The three lowest ¹D levels of Li⁺, with all forces screened at κ = 0.01

Two electrons move in continuous space around a fixed nucleus of charge 3. In atomic units,
H = p₁²/2 + p₂²/2 − 3exp(−0.01r₁)/r₁ − 3exp(−0.01r₂)/r₂ + exp(−0.01r₁₂)/r₁₂.
The ¹D sector has L = 2, even parity and symmetry in the positions of 1 and 2. Its continuum starts at E∞, the screened 1s energy of Li²⁺. Enclose its lowest levels E₁ ≤ E₂ ≤ E₃, relative to the binding energies Bₖ = E∞ − Eₖ, taking the bound on E₄ from a homotopy.

Bounds and the final ranges are rounded outwards (lower ends down, upper ends up), but Ritz values along the path to the nearest. Gaps, shortfalls and margins come from the printed numbers, unless stated otherwise.

The start. Dropping exp(−0.01r₁₂)/r₁₂ leaves H(0), two electrons in −3exp(−0.01r)/r. Counting nodes in interval arithmetic gives −4.470074835 ≤ E∞ ≤ −4.470074834. Every other orbital lies above −1.1, and twice that exceeds E∞, so below E∞ one electron stays in 1s. Screening raises a level by between 0 and 0.03:
orbital | Coulomb | screened ≥ | Coulomb + 0.03
3d | −0.5000000 | −0.4705202 | −0.4700000
4d | −0.2812500 | −0.2522751 | −0.2512500
5d | −0.1800000 | −0.1516606 | −0.1500000
6d | −0.1250000 | −0.0974069 | −0.0950000
7d | −0.0918367 | −0.0650952 | −0.0618367
8d | −0.0703125 | −0.0445161 | −0.0403125
9d | −0.0555556 | −0.0307849 | −0.0255556
10d | −0.0450000 | −0.0213165 | −0.0150000
11d | −0.0371901 | −0.0146551 | −0.0071901
12d | −0.0312500 | −0.0099124 | −0.0012500
Adding E∞, the lowest ¹D levels of H(0) are at least −4.94060 (1s3d), −4.72235 (1s4d), −4.62174 (1s5d), −4.56749 (1s6d), −4.53518 (1s7d), −4.51460 (1s8d), −4.50086 (1s9d), −4.49140 (1s10d), −4.48473 (1s11d) and −4.47999 (1s12d).

The homotopy. H(t) = H(0) + t exp(−0.01r₁₂)/r₁₂ increases with t, so a lower bound on a level holds for all later t. Each step picks a t at which level j is still under the known bound ρ on level j + 1, and bounds level j by Temple's inequality, Eⱼ ≥ ⟨H⟩ − σ²/(ρ − ⟨H⟩), for a function of 174 terms with variance σ². It starts from H(0)'s level 10, and rounds each bound down:
t | known | ⟨H(t)⟩ | σ² | new
0.315 | E₁₀ ≥ −4.47999 | −4.480352 | 1.33e-7 | E₉ ≥ −4.48072
0.58 | E₉ ≥ −4.48072 | −4.481287 | 3.20e-7 | E₈ ≥ −4.48186
0.825 | E₈ ≥ −4.48186 | −4.482550 | 4.77e-7 | E₇ ≥ −4.48325
1 | E₇ ≥ −4.48325 | −4.485353 | 6.34e-7 | E₆ ≥ −4.48566
1 | E₆ ≥ −4.48566 | −4.493564 | 4.60e-6 | E₅ ≥ −4.49415
1 | E₅ ≥ −4.49415 | −4.504909 | 3.392e-5 | E₄ ≥ −4.50807
So the index falls from 10 to 4, and that level's Ritz value at t = 1 is −4.50799.

The lowest Ritz values along the path, in the homotopy's space of 174 terms:
t | E₁ | E₂ | E₃ | E₄ | E₅
0 | −4.94059 | −4.72235 | −4.62173 | −4.56748 | −4.53517
0.25 | −4.86320 | −4.67991 | −4.59546 | −4.55000 | −4.52297
0.5 | −4.79286 | −4.64142 | −4.57172 | −4.53426 | −4.51206
0.75 | −4.72946 | −4.60684 | −4.55048 | −4.52026 | −4.50242
1 | −4.67298 | −4.57616 | −4.53174 | −4.50799 | −4.49405

Temple and Lehmann. Take the bound on E₄ as ρ = −4.50807. No level lies between E₃ and ρ, so (H − E₃)(H + 4.50807) ≥ 0. Any ψ with ⟨H⟩ < −4.50807 and variance σ² then gives E₃ ≥ ⟨H⟩ − σ²/(−4.50807 − ⟨H⟩). Temple's bound uses the third Rayleigh–Ritz function, and Lehmann's the function that maximizes the right-hand side, among
ψ = [w₂²P(Ω) + w₁w₂P(Ω − 2) + w₁²P(Ω − 4)] exp(−3r₁ − 0.31r₂) + [w₂²P(Ω − 2) + w₁w₂P(Ω − 3)] exp(−3r₁ − 3r₂) + (1 ↔ 2),
where wⱼ = xⱼ + iyⱼ, and each P(n) is any polynomial of degree n in r₁, r₂, r₁₂ (absent for n < 0). The table gives the Ritz upper bound, that function's variance, the two lower bounds, and the gap from Lehmann to Ritz.
Ω | terms | Ritz | σ² | Temple | Lehmann | gap/B₃ | seconds
1 | 4 | −0.090 | 6.78 | – | – | – | 0.08
2 | 12 | −4.5249 | 3.42e-4 | −4.546 | −4.5346 | 0.16 | 0.3
3 | 29 | −4.5300 | 4.94e-4 | −4.553 | −4.5322 | 0.036 | 0.7
4 | 59 | −4.53148 | 2.47e-4 | −4.543 | −4.53208 | 0.0097 | 2
5 | 107 | −4.53171 | 4.97e-5 | −4.5339 | −4.53189 | 0.0029 | 3
6 | 177 | −4.5317357 | 7.68e-6 | −4.53207 | −4.531807 | 0.0012 | 7
Up to Ω = 1 the Ritz value exceeds −4.50807, so no lower bound is given. Interval arithmetic certifies −4.531807 ≤ E₃ ≤ −4.5317357, and the upper bound gives the scale B₃ ≈ 0.06166.

A certificate of 10 terms:
ψ = (1 − 0.556r₂ − 0.00273r₁₂ + 0.0796r₂² + 0.000523r₂r₁₂ − 0.00312r₂³ − 0.000022r₂²r₁₂) w₂² exp(−3r₁ − 0.31r₂) + (−2.56r₂ + 0.604r₁₂) w₂² exp(−3r₁ − 3r₂) + (−0.103) w₁w₂ exp(−3r₁ − 3r₂) + (1 ↔ 2)
has ⟨H⟩ ≈ −4.517087 and σ² ≈ 1.359e-4. Subtracting 1.359e-4/0.009017 gives E₃ ≥ −4.53216, which is 0.0069 B₃ short of the upper bound. Refitting without each term in turn, with unrounded coefficients, multiplies the shortfall by 1.3, 1.9, 1.0, 3.1, 1.1, 5.3, 1.1, 1.2, 1.0, 1.0.

Where the slack in E₃ is. By quadrature, each range of the larger distance holds these shares of the Ritz function's probability and variance:
max(r₁, r₂) | probability at Ω = 5 | σ² at Ω = 2 | σ² at Ω = 5
below 0.2 | < 0.1% | 0.1% | 2.3%
0.2 to 2 | 0.6% | 40.7% | 67.9%
2 to 20 | 63.9% | 52.2% | 25.4%
20 to 40 | 35.5% | 6.8% | 3.0%
above 40 | < 0.1% | 0.2% | 1.4%

Level 2. The lower bound on E₃, rounded down, now serves as ρ = −4.5319, with
ψ = [w₂²P(Ω) + w₁w₂P(Ω − 2) + w₁²P(Ω − 4)] exp(−3r₁ − 0.65r₂) + [w₂²P(Ω − 2) + w₁w₂P(Ω − 3)] exp(−3r₁ − 3r₂) + (1 ↔ 2).
Ω | terms | Ritz | σ² | Temple | Lehmann | gap/B₂ | seconds
1 | 4 | −4.5518 | 0.00839 | −4.98 | −4.68 | 1.2 | 0.08
2 | 12 | −4.5737 | 0.00149 | −4.610 | −4.593 | 0.18 | 0.3
3 | 29 | −4.5759 | 3.39e-4 | −4.5837 | −4.5792 | 0.031 | 0.7
4 | 59 | −4.57614 | 3.63e-5 | −4.57697 | −4.57650 | 0.0034 | 1
5 | 107 | −4.576158 | 3.15e-6 | −4.576230 | −4.576189 | 2.9e-4 | 3
6 | 177 | −4.57615876 | 2.01e-7 | −4.5761634 | −4.5761608 | 1.9e-5 | 7
So −4.5761608 ≤ E₂ ≤ −4.57615876, and the upper bound gives the scale B₂ ≈ 0.1061.

A certificate of 9 terms:
ψ = (1 + 0.016r₁₂ − 0.032r₁r₂ + 0.032r₁r₁₂ − 0.0012r₁₂² − 0.0049r₂³ + 0.0024r₁r₂² − 0.0024r₁r₁₂²) w₂² exp(−3r₁ − 0.65r₂) + (0.74r₁₂) w₂² exp(−3r₁ − 3r₂) + (1 ↔ 2)
has ⟨H⟩ ≈ −4.57564 and σ² ≈ 2.85e-4. Subtracting 2.85e-4/0.04374 gives E₂ ≥ −4.5822, which is 0.057 B₂ short of the upper bound. Refitted without each term in turn, the shortfall grows by factors of 9.9, 1.2, 1.3, 1.3, 1.1, 17, 1.2, 1.2, 1.4.

Uncertified moments of three trial functions for E₂, where a cusp is the mean logarithmic slope of ψ at contact:
function | Ritz, Ω = 2 | Lehmann, Ω = 2 | Ritz, Ω = 6
⟨r₁⟩ = ⟨r₂⟩ | 4.933 | 4.891 | 5.517
⟨r₁₂⟩ | 9.382 | 9.298 | 10.55
⟨1/r₁₂⟩ | 0.1388 | 0.1397 | 0.1245
cusp in r₁ (Kato's value: −3) | −3.001 | −3.000 | −3.000

Level 1. The lower bound on E₂, rounded down, now serves as ρ = −4.5762, with
ψ = [w₂²P(Ω) + w₁w₂P(Ω − 2) + w₁²P(Ω − 4)] exp(−3r₁ − 1.1r₂) + [w₂²P(Ω − 2) + w₁w₂P(Ω − 3)] exp(−3r₁ − 3r₂) + (1 ↔ 2).
Ω | terms | Ritz | σ² | Temple | Lehmann | gap/B₁ | seconds
0 | 1 | −4.578 | 0.0578 | −37 | −37 | 160 | 0.05
1 | 4 | −4.655 | 0.0105 | −4.79 | −4.732 | 0.38 | 0.06
2 | 12 | −4.6703 | 0.00355 | −4.709 | −4.6787 | 0.041 | 0.3
3 | 29 | −4.67267 | 6.71e-4 | −4.6797 | −4.67363 | 0.0047 | 0.7
4 | 59 | −4.672952 | 8.48e-5 | −4.67383 | −4.673029 | 3.8e-4 | 2
5 | 107 | −4.6729771 | 7.72e-6 | −4.673057 | −4.6729829 | 2.9e-5 | 3
6 | 177 | −4.67297883 | 6.00e-7 | −4.6729851 | −4.67297928 | 2.2e-6 | 6
At Ω = 2, by the unrounded values, Lehmann gives up about 0.0021 in ⟨H⟩ to cut σ² from 0.00355 to 9.63e-4. So −4.67297928 ≤ E₁ ≤ −4.67297883, and the upper bound gives the scale B₁ ≈ 0.2029.

A certificate of 8 terms:
ψ = (r₂ − 0.2r₂² − 0.061r₁r₂ + 0.0068r₂r₁₂ + 0.06r₁r₁₂ + 0.048r₂³) w₂² exp(−3r₁ − 1.1r₂) + (0.58 + 0.6r₁₂) w₂² exp(−3r₁ − 3r₂) + (1 ↔ 2)
has ⟨H⟩ ≈ −4.67227 and σ² ≈ 3.85e-4. Subtracting 3.85e-4/0.09607 gives E₁ ≥ −4.6763, which is 0.016 B₁ short of the upper bound. Refitted without each term in turn, the shortfall grows by factors of 16, 3.2, 1.9, 1.3, 1.9, 6.6, 1.8, 1.7.

What mattered for E₁. With the space at Ω = 5 restricted in one way at a time, the unrounded bounds lie this far from the unrounded Ritz value at Ω = 6, in units of B₁:
restriction | terms | Ritz above | Lehmann below
full space | 107 | 8.5e-6 | 2.0e-5
without exp(−3r₁ − 3r₂) | 80 | 5.6e-5 | 3.2e-4
no r₁₂ in P | 48 | 6.0e-4 | 0.026
even powers of r₁₂ in P | 68 | 4.8e-5 | 0.0088
P linear in r₁₂ | 78 | 1.6e-5 | 0.0015
P quadratic in r₁₂ | 95 | 8.8e-6 | 1.2e-4
only the factor w₂² | 76 | 5.7e-5 | 0.0025

What the starting level buys:
start at t = 0 | steps in t | E₄ ≥ | margin over E₃'s upper bound, in B₃
E₄ ≥ −4.56749 | none | −4.56749 | too low
E₅ ≥ −4.53518 | 0.465 | −4.53766 | too low
E₆ ≥ −4.5146 | 0.415, 0.795 | −4.51922 | 0.20
E₇ ≥ −4.50086 | 0.38, 0.725, 1 | −4.50846 | 0.38
E₈ ≥ −4.4914 | 0.355, 0.665, 0.96, 1 | −4.50813 | 0.38
E₉ ≥ −4.48473 | 0.33, 0.62, 0.89, 1, 1 | −4.50808 | 0.38
E₁₀ ≥ −4.47999 | 0.315, 0.58, 0.825, 1, 1, 1 | −4.50807 | 0.38

What follows. One unit of energy is about 27.211 eV, and the approximate values come from the lower ends. The last 2 columns show how far each lower bound falls short of the best upper one, divided by that level's scale.
k | Bₖ | ≈ Bₖ in eV | H(0) | Lehmann
1 | 0.20290399 to 0.20290445 | 5.52 | 1.3 | 2.2e-6
2 | 0.10608392 to 0.10608597 | 2.89 | 1.4 | 1.9e-5
3 | 0.0616608 to 0.0617322 | 1.68 | 1.5 | 0.0012
The fourth ¹D level is bound by at most 0.038.